Where are the electrons of Cf¹⁶⁺?

The californium ion Cf¹⁶⁺ has 82 electrons and a fixed nucleus, with H = Σᵢ(−½∇ᵢ² − 98/rᵢ) + W (continuum, nonrelativistic, atomic units), where W sums 1/rᵢⱼ over 3321 pairs. Let n count the electrons within R of the nucleus. Bound ⟨n⟩ in an exact ground state, of energy E, for R = 0.02, 0.069, 0.18, 0.49 and 1.2 bohr.

Bounds are rounded outwards (lower ones down, upper ones up). The gap and percentages come from the printed numbers.

The Hartree–Fock determinant [Xe] 4f¹⁴ 5d¹⁰ 5f⁴ ⁵I gives E ≤ −29744. So for any number t, a lower bound L on H + tn gives, in the ground state, t⟨n⟩ ≥ L − E ≥ L + 29744. Smearing the 82 electrons to Gaussians of width s lowers their repulsion, and their difference from a screening charge (charges q shaped like exp(−r²/a²)) has a positive Coulomb energy. Dropping that square gives Onsager's inequality W ≥ Σᵢu(rᵢ) − D, with u(r) = maxₛ[Σq erf(r/√(a² + s²))/r − 1/(√(2π)s)] and D = ΣΣqq′/√(π(a² + a′²)). That leaves independent electrons, whose lowest levels we add up. At t = 0, (q, a) = (3.3, 0.02), (13.1, 0.071), (33.5, 0.21), (31.9, 0.57) gives D ≤ 10526.40 (the unrounded sum of self-energies near 217, 964, 2132, 712 and cross terms near 661, 591, 208, 2234, 821, 1985). At a few radii, with one term for each Gaussian and the smeared electron's self-energy last, adding the terms as rounded:

r | best s | u(r) | screened charge 98 − ru
0.01 | 0.011 | 153 + 204 + 180 + 63 − 36 = 564 | 92.4
0.03 | 0.016 | 99 + 192 + 178 + 63 − 25 = 507 | 82.8
0.1 | 0.035 | 33.0 + 121.3 + 165.3 + 62.4 − 11.4 = 370.6 | 60.9
0.3 | 0.082 | 11.0 + 43.7 + 105.0 + 57.3 − 4.9 = 212.1 | 34.4
1 | 0.31 | 3.30 + 13.10 + 33.49 + 30.97 − 1.29 = 79.57 | 18.4

Lower bounds on the filled levels of −½∇² − 98/r + u are 1s² −4253.28, 2s² −762.65, 2p⁶ −741.79, 3s² −207.14, 3p⁶ −196.37, 3d¹⁰ −175.73, 4s² −63.70, 4p⁶ −58.50, 4d¹⁰ −48.63, 4f¹⁴ −34.82, 5s² −23.00, 5p⁶ −20.81, 5d¹⁰ −16.82, 5f⁴ −11.82, so E ≥ −19670.92 − 10526.40 ≥ −30198. That gap, 454 or 1.5% of the upper bound's size, gets divided by t, so t can't be small, while a large t distorts the atom.

The term tn is a barrier of radius R for t > 0, which bounds the count from below, and a well for t < 0, which bounds it from above. The screening is refitted each time. The table has the best t tried from a round series, and, if that gives information, a smaller and a larger one.

R | t | L | count
0.02 | 1000 | −28330 | ≥ 1.4
0.02 | 2000 | −26657 | ≥ 1.5
0.02 | 5000 | −23107 | ≥ 1.3
0.02 | −1000 | −32271 | ≤ 2.6
0.02 | −2000 | −34584 | ≤ 2.5
0.02 | −5000 | −43740 | ≤ 2.8
0.069 | 200 | −28277 | ≥ 7.3
0.069 | 500 | −25766 | ≥ 7.9
0.069 | 1000 | −22841 | ≥ 6.9
0.069 | −150 | −31775 | ≤ 13.6
0.069 | −300 | −33485 | ≤ 12.5
0.069 | −700 | −38821 | ≤ 13.0
0.18 | 70 | −28290 | ≥ 20.7
0.18 | 150 | −26327 | ≥ 22.7
0.18 | 300 | −23594 | ≥ 20.5
0.18 | −70 | −32303 | ≤ 36.6
0.18 | −150 | −35033 | ≤ 35.3
0.18 | −300 | −41050 | ≤ 37.7
0.49 | 20 | −29015 | ≥ 36.4
0.49 | 50 | −27416 | ≥ 46.5
0.49 | 100 | −25387 | ≥ 43.5
0.49 | −20 | −31435 | ≤ 84.6 (no information)
0.49 | −50 | −33441 | ≤ 74.0
0.49 | −100 | −37265 | ≤ 75.3
1.2 | 20 | −28692 | ≥ 52.6
1.2 | 50 | −26848 | ≥ 57.9
1.2 | 100 | −24373 | ≥ 53.7
1.2 | −700 | −87582 | ≤ 82.7 (no information)

For the barrier of height 2000 and radius 0.02, (q, a) = (3, 0.023), (13.8, 0.074), (34.5, 0.22), (30.5, 0.58) gives D ≤ 10330.52 and, per electron, the lower bounds 1s² −2920.99, 2p⁶ −687.61, 2s² −652.51, 3s² −183.33, 3p⁶ −182.98, 3d¹⁰ −178.34, 4s² −57.03, 4p⁶ −54.63, 4d¹⁰ −49.10, 4f¹⁴ −35.29, 5s² −21.12, 5p⁶ −19.76, 5d¹⁰ −16.96, 5f⁴ −11.93, so H + tn ≥ −16325.62 − 10330.52 ≥ −26657. Hence ⟨n⟩ ≥ (−26657 + 29744)/2000 ≥ 1.5.

For the well of depth 2000 and radius 0.02, (q, a) = (4.1, 0.019), (13, 0.071), (32.9, 0.21), (31.8, 0.56) gives D ≤ 10859.25 and, per electron, the lower bounds 1s² −5800.85, 2p⁶ −852.42, 2s² −833.60, 3p⁶ −221.31, 3s² −221.20, 3d¹⁰ −171.62, 4s² −67.05, 4p⁶ −64.79, 4d¹⁰ −47.16, 4f¹⁴ −33.43, 5s² −23.84, 5p⁶ −22.42, 5d¹⁰ −16.37, 5f⁴ −11.49, so H + tn ≥ −23724.20 − 10859.25 ≥ −34584. Hence ⟨n⟩ ≤ (−34584 + 29744)/(−2000) ≤ 2.5.

Taking the best rows, and that the count lies between 0 and 82:

R | subshells with ⟨r⟩ < R | determinant's count | certified count | enclosed charge 98 − ⟨n⟩
0.02 | 1s | 2.0 | 1.5 to 2.5 | 95.5 to 96.5
0.069 | 1s 2s 2p | 10.0 | 7.9 to 12.5 | 85.5 to 90.1
0.18 | 1s 2s 2p 3s 3p 3d | 28.1 | 22.7 to 35.3 | 62.7 to 75.3
0.49 | 1s 2s 2p 3s 3p 3d 4s 4p 4d 4f | 59.9 | 46.5 to 74.0 | 24.0 to 51.5
1.2 | 1s 2s 2p 3s 3p 3d 4s 4p 4d 4f 5s 5p 5d 5f | 80.9 | 57.9 to 82.0 | 16.0 to 40.1

The intervals span 50%, 46%, 45%, 46% and 30% of the determinant's counts. On average at most 24.1 electrons lie beyond 1.2 bohr.